Stability against breakup of charges (+5, −1, −1, −1, −2) of masses (2, 2, 2, 1.5, 1)

Five point charges move in continuous three-dimensional space, with H = Σ pᵢ²/2mᵢ + Σᵢ<ⱼ qᵢqⱼ/rᵢⱼ and ħ = 1. Particles 1 to 5 have charges +5, −1, −1, −1, −2 and masses 2, 2, 2, 1.5, 1. E is the bottom of the spectrum, at zero total momentum, with identical particles symmetric in space. Labels such as 12 name groups of particles. Is there a bound state, and by how much?

All bounds are rounded outwards (lower ones down, upper ones up). Percentages come from the printed numbers and, except the first trial function's, are rounded down.

By the HVZ theorem the continuum starts at the lowest breakup into two fragments. A trial energy proves binding only against lower bounds on those. A fragment with no attraction counts as 0, and a pair with attraction −g/r and ν = 1/mᵢ + 1/mⱼ has −g²/(2ν). Triples are bounded below by a verified local energy (Barta) or by their pairs, and quadruples by a splitting into triples. Upper bounds come from Gaussians or from their own breakups. Rounded outwards:
12, 13: g = 5, ν = 1, energy −12.5
14: g = 5, ν = 7/6, energy [−10.715, −10.714]
15: g = 10, ν = 1.5, energy [−33.334, −33.333]
123: [−23.013, −22.875], at least 83% below its pair 12
124, 134: [−21.157, −21.116], at least 68% below its pair 12
125, 135: [−39.899, −39.821], at least 19% below its pair 15
145: [−38.632, −38.561], at least 15% below its pair 15
1234: [−29.418, −29.068]
1235: [−44.668, −44.173]
1245, 1345: [−43.503, −43.070]

The breakups, up to symmetry, are:
fragments | their charges | energy
1235 + 4 | +1, −1 | [−44.668, −44.173]
1245 + 3 | +1, −1 | [−43.503, −43.070]
125 + 34 | +2, −2 | [−39.899, −39.821]
145 + 23 | +2, −2 | [−38.632, −38.561]
234 + 15 | −3, +3 | [−33.334, −33.333]
1234 + 5 | +2, −2 | [−29.418, −29.068]
123 + 45 | +3, −3 | [−23.013, −22.875]
124 + 35 | +3, −3 | [−21.157, −21.116]
245 + 13 | −4, +4 | −12.5
235 + 14 | −4, +4 | [−10.715, −10.714]
2345 + 1 | −5, +5 | 0
The lowest is 1235 + 4. If the lowest breakup has oppositely charged fragments, their 1/r tail binds them. Here every breakup is of that type. So the system is bound whatever a trial function gives.

A first trial function is exp(−Σ aᵢⱼrᵢⱼ²), with a₁₂ = a₁₃ = 2.8, a₁₄ = 0.52, a₁₅ = 12 and the rest zero. Its kinetic energy is (3/2)Σaν ≈ (3/2)(2 × 2.8 × 1 + 0.52 × 7/6 + 12 × 1.5) ≈ 36.3. Each ⟨1/r⟩ is √(8/(πΩ)), where Ω is the pair's resistance in a network of conductances aᵢⱼ: Ω₁₂ = Ω₁₃ = 0.3571, Ω₁₄ = 1.923, Ω₁₅ = 0.08333, Ω₂₃ = 0.7143, Ω₂₄ = Ω₃₄ = 2.280, Ω₂₅ = Ω₃₅ = 0.4405, Ω₄₅ = 2.006. The potential energy is −10 × 2.670 − 5 × 1.151 − 10 × 5.528 + 1.888 + 2 × 1.057 + 4 × 2.404 + 2 × 1.127 ≈ −71.9. The total, about −35.6, is 20% short of −44.668.

Sums of such Gaussians, symmetrized and with every aᵢⱼ locally optimized as a random search adds terms, under a growing cap on their widths, give in ball arithmetic the upper bounds U. Margins are relative, and rounded down.
Gaussians | U | margin below −44.668 | below −44.173 (no proof) | seconds
1 | −37.7 | −15.6% | −14.7% | 0.02
4 | −43.9 | −1.72% | −0.619% | 0.1
12 | −45.1 | 0.967% | 2.09% | 0.6
35 | −45.523 | 1.91% | 3.05% | 1.7
100 | −45.605 | 2.09% | 3.24% | 6.1
300 | −45.617 | 2.12% | 3.26% | 33

U first passes −44.668 with 12 Gaussians. The system is bound, by at least 0.949. A separate splitting of H into triples gives E ≥ −46.93, so the binding energy is at most 2.76.

In the last trial state (⟨1/r⟩ is rounded so as to raise the energy, and ⟨r⟩ is uncertified):
pairs | qᵢqⱼ | ⟨1/r⟩ | ⟨r⟩ | ⟨r⟩ of the pair alone
12, 13 | −5 | 3.7869 | 0.423 | 0.300
14 | −5 | 2.6612 | 0.621 | 0.350
15 | −10 | 6.2114 | 0.247 | 0.225
23 | +1 | 2.3714 | 0.583 | –
24, 34 | +1 | 1.8805 | 0.748 | –
25, 35 | +2 | 2.8829 | 0.486 | –
45 | +2 | 2.1959 | 0.669 | –